Local energies of the ladder with Ising legs and Heisenberg rungs in a field

Each cell n ∈ ℤ has two spins ½, with Pauli matrices (Xₙ, Yₙ, Zₙ) and (X′ₙ, Y′ₙ, Z′ₙ), and

H = Σₙ [ZₙZₙ₊₁ + Z′ₙZ′ₙ₊₁ − 0.5 (ZₙZ′ₙ + YₙY′ₙ + XₙX′ₙ) − Xₙ − X′ₙ].

Bound the ground-state energy per cell, e, by Barta's inequality with Jastrow functions.

Bounds are rounded outwards (lower ones down, upper ones and ⟨H⟩ up). Gaps come from the printed bounds.

No off-diagonal element in the z basis is positive. The ground state is then nonnegative, so for any ψ > 0, e is an average of the local energy Hψ/ψ per cell over configurations, and at least its minimum. A pattern lists the sites in the order 1, 1′, 2, … and repeats.

For ψ = 1 the local energy is −0.5 on ↑↑, −2.5 on ↑↑↑↓, −4.5 on ↑↑↓↓, −11/6 on ↑↑↑↑↑↓ and −19/6 on ↑↑↑↑↓↓, and a search of all patterns finds nothing lower than −4.5.

For ψ = Πₙ u^((1/2) ZₙZ′ₙ) v^((1/2) Z′ₙZₙ₊₁), lowering Zₙ and raising Z′ₙ multiplies ψ by v^(−Z′ₙ₋₁ + Zₙ₊₁); lowering Zₙ, by u^(−Z′ₙ) v^(−Z′ₙ₋₁); lowering Z′ₙ, by u^(−Zₙ) v^(−Zₙ₊₁) (with the values before the move).

pattern | local energy | at u = 13/8, v = 10/7
↑↑ | 1.5 − 2u⁻¹v⁻¹ | 0.6385
↑↓ | 2.5 − v² − 2uv | −4.1837
↑↑↑↓ | −0.5 − 0.5(u⁻¹v⁻¹ + u⁻¹v + uv⁻¹ + uv) | −2.8844
↑↑↓↓ | −2.5 − 2u⁻¹v | −4.2582
↑↓↓↑ | −1.5 − v⁻² − 2uv⁻¹ | −4.2650
↑↑↓↑↓↓ | −5/6 − (4/3)u⁻¹v − (1/3)v² − (2/3)uv | −4.2334

Each piece of the local energy depends on at most four consecutive spins, so a configuration is a path through overlapping words, and the lowest is a cycle. The table shows a few, including the lowest from a search of them all, the pattern ↑↓↓↑, so e ≥ −4.265.

For ψ = Πₙ u^((1/2) ZₙZ′ₙ) v^((1/2) (ZₙZₙ₊₁ + Z′ₙZ′ₙ₊₁)) w^((1/2) Z′ₙZₙ₊₁), lowering Zₙ and raising Z′ₙ multiplies ψ by v^(−Zₙ₋₁ + Z′ₙ₋₁ − Zₙ₊₁ + Z′ₙ₊₁) w^(−Z′ₙ₋₁ + Zₙ₊₁); lowering Zₙ, by u^(−Z′ₙ) v^(−Zₙ₋₁ − Zₙ₊₁) w^(−Z′ₙ₋₁); lowering Z′ₙ, by u^(−Zₙ) v^(−Z′ₙ₋₁ − Z′ₙ₊₁) w^(−Zₙ₊₁).

pattern | local energy | at u = 10/9, v = 3/4, w = 6/7
↑↑ | 1.5 − 2u⁻¹v⁻²w⁻¹ | −2.2333
↑↓ | 2.5 − v⁻⁴w² − 2uv⁻²w | −3.2082
↑↑↑↓ | −0.5 − 0.5(u⁻¹v⁻²w + u⁻¹v²w⁻¹ + uv⁻²w⁻¹ + uv²w) | −2.9011
↑↑↓↓ | −2.5 − 2u⁻¹v²w | −3.3679
↑↓↓↑ | −1.5 − v⁴w⁻² − 2uv²w⁻¹ | −3.3890

With words of six spins, the search finds no cycle below the pattern ↑↓↓↑, so e ≥ −3.3890.

A matrix-product state of bond dimension 32 gives e ≤ −3.025. Each row below optimizes one factor for every product of z components of its type and of even degree. Distances count places in the order above. The factors printed above were simplified, so a row of the same type can do better. A gap is the distance to −3.025 as a fraction of |e| ≈ 3.025.

products | factors | e ≥ | gap | some lowest patterns | ⟨H⟩ in ψ | time
pairs, distance ≤ 1 | 2 | −4.259 | 41% | ↓↑, ↑↑↓↓, ↑↓↓↑ | −1.821 | 0.01 s
pairs, distance ≤ 2 | 4 | −3.333 | 10% | ↓↑, ↑↑↓↓, ↑↓↓↑ | −2.865 | 0.02 s
pairs, distance ≤ 3 | 6 | −3.225 | 6.6% | ↑↑, ↓↑, ↑↑↓↓ | −2.899 | 0.01 s
pairs, distance ≤ 4 | 8 | −3.133 | 3.6% | ↓↑, ↑↑↓↓, ↑↓↓↑ | −2.936 | 0.04 s
pairs, distance ≤ 5 | 10 | −3.110 | 2.8% | ↑↑↓↓, ↑↓↓↑, ↑↑↓↓↓↑↓↑ | −2.947 | 0.1 s
pairs, distance ≤ 6 | 12 | −3.098 | 2.4% | ↑↑↓↓, ↑↓↓↑, ↑↑↑↓↓↓↓↑ | not computed | 0.4 s
degree ≤ 4, distance ≤ 3 | 8 | −3.190 | 5.5% | ↑↑, ↑↓, ↓↑ | −2.907 | 0.04 s
degree ≤ 4, distance ≤ 4 | 16 | −3.099 | 2.4% | ↑↑, ↑↑↓↓, ↑↓↓↑ | −2.945 | 0.1 s

So local energies and that state give −3.098 ≤ e ≤ −3.025. The lower bound comes from the optimized factors of the row “pairs, distance ≤ 6”, by a separate certificate that is not printed. For comparison, locally translation-invariant density matrices on seven spins give e ≥ −3.057 (0.4 s), a gap of 0.032, which is 2.3 times narrower than the 0.073 of local energies. Altogether, with those density matrices, −3.057 ≤ e ≤ −3.025.